Zero-point energy of ²⁴Mg¹⁹⁷Au from local energies

The ²Σ⁺ state of ²⁴Mg¹⁹⁷Au, not rotating and with electron spin ignored, is modelled in cm⁻¹ on the whole line by

H = −1.332 d²/dx² + V, V = 16760y² + 300y³ + 300y⁴, y = 1 − e⁻ˣ < 1.

Here x = 1.3(r − 2.451) for a bond length r in Å, and the reduced mass 21.381 u gives the kinetic coefficient K = 1.332. V was fitted to CCSD(T)/def2-TZVPP energies from 2.22 to 2.90 Å (rms error 3 cm⁻¹ about its unrounded minimum) and made to keep a single well outside that range; the rounded numbers define H.

Enclose the lowest eigenvalue E₀, and test the spectroscopic formulas for ²⁴Mg¹⁹⁷Au against it. All claims are about this model, not about experiment.

Bounds, including any figure marked "at least", are rounded outwards (lower ones down, upper ones up). Slacks and percentages come from the printed numbers.

Expanding, V = 16760(x² − 0.9821x³ + 0.5744x⁴ + …). Perturbation theory then gives levels Y₀₀ + ωₑ(v + ½) − ωₑxₑ(v + ½)², with ωₑ = 2√(1.332·16760) = 298.8265048, ωₑxₑ = 1.2612728 and Dunham's constant Y₀₀ = 0.0058673.

A Morse curve D(y − η)² has levels (2v + 1)√(KD)(1 − η) − K(v + ½)². With D = 16689 and η = −6×10⁻⁵, V minus that curve is about −6.008×10⁻⁵ − 2.003y + 71y² + 300y³ + 300y⁴, which is at least −0.014 (lowest at y = 0.013). So

E₀ ≥ √(1.332·16689)·1.00006 − 1.332/4 − 0.014 ≥ 148.75.

For A = d/dx + W(y), H = K A†A + U with U = V − KW² + K(1 − y)dW/dy, so E₀ ≥ min U. A linear W repeats the Morse comparison. A term wy² in W would cancel the 300y³ at w ≈ 1.00, and keeps U bounded below for |w| < √(300/1.332) = 15.0. Take

W = −0.49105 + 112.176y + 1.004y²,
U ≈ 149.0972 + 6.607×10⁻⁵ y − 2.523y² − 0.03221y³ + 298.7y⁴.

U has minima 149.0919 at y = −0.065 and 149.0919 at y = 0.065, so E₀ ≥ 149.091. That removes 96% of the Morse bound's slack. It is still 0.013 under the best upper bound below, 149.1037497. In an uncertified grid solution the discarded K⟨A†A⟩ accounts for under 10⁻⁵ cm⁻¹, and the rest is the mean of U above the bound.

From above, take φ = exp(−111.71x − 112.2e⁻ˣ). Integrating by parts, 224.4⟨yⁿ⁺¹⟩ = (0.98 − n)⟨yⁿ⟩ + n⟨yⁿ⁻¹⟩, so ⟨y⟩ = 0.004367, ⟨y²⟩ = 0.00445593875, ⟨y³⟩ = 1.8669×10⁻⁵ and ⟨y⁴⟩ = 5.94033×10⁻⁵. The kinetic energy is 1.332·111.71/2, and

E₀ ≤ ⟨H⟩ ≈ 74.3988600 + 74.6815335 + 0.0056007 + 0.0178210, at most 149.103816.

The local energy Hφ/φ ≈ 149.131 − 2.989y − 8.335y² + 300y³ + 300y⁴ has variance σ² = 0.050235. Also V ≥ 16690(y + 0.0001)² − 0.1, which puts E₁ above 444.2. Temple's inequality, E₀ ≥ ⟨H⟩ − σ²/(E₁ − ⟨H⟩), then lowers ⟨H⟩ by 0.050235/(444.2 − 149.103816) ≈ 0.0001702, to E₀ ≥ 149.103644.

Now multiply φ by a polynomial F(y). Any positive ψ gives Barta's bound E₀ ≥ min Hψ/ψ, which is the factorization with W = −ψ′/ψ; a linear program chooses F for it. Temple's bound uses the F of lowest energy (Ritz's). Each slack is the distance below 149.1037497, relative to the anharmonic shift |E₀ − ωₑ/2| = 0.310.

degree ≤ | Barta | slack | Temple | slack | Ritz (upper) | time
0 | 114.97 | 11000% | 149.103644 | 0.034% | 149.103816 | 200 ms
2 | 148.86 | 79% | 149.103650 | 0.032% | 149.103801 | 400 ms
4 | 149.080 | 7.7% | 149.1037495 | 6.5×10⁻⁵% | 149.1037498 | 500 ms
6 | 149.10331 | 0.14% | 149.1037496 | 3.2×10⁻⁵% | 149.1037497 | 700 ms
8 | 149.103736 | 0.0044% | 149.1037496 | 3.2×10⁻⁵% | 149.1037497 | 1.8 s

Barta's certificate for degree ≤ 6 is F = 1 + 0.001136y + 0.010243y² − 0.325y³ − 0.4958y⁴ − 0.364y⁵ + 0.174y⁶. Its local energy dips to 149.103314 at y = −0.132, 149.103312 at y = −0.011 and 149.103320 at y = 0.101, while φ has an rms width of 0.067 in y. Sturm's theorem shows that neither F nor (H − 149.10331)(Fφ)/φ has a root with y ≤ 1.

Barta's bound passes Temple's for φ alone at degree 8. For ²⁴Mg¹⁹⁷Au the best enclosure is 149.1037496 ≤ E₀ ≤ 149.1037497 cm⁻¹. Hence ωₑ/2 = 149.413 is too high by at least 0.30, ωₑ/2 − ωₑxₑ/4 = 149.09793 is too low by at least 0.0058 and ωₑ/2 − ωₑxₑ/4 + Y₀₀ = 149.1038015 is too high by at least 5.1×10⁻⁵.

Gaps and ratios use the printed bounds unless stated. Intermediate decimals and uncertified values are each rounded from full precision. The final lower bound is the table's at degree 6, and the worked certificates are lower rungs.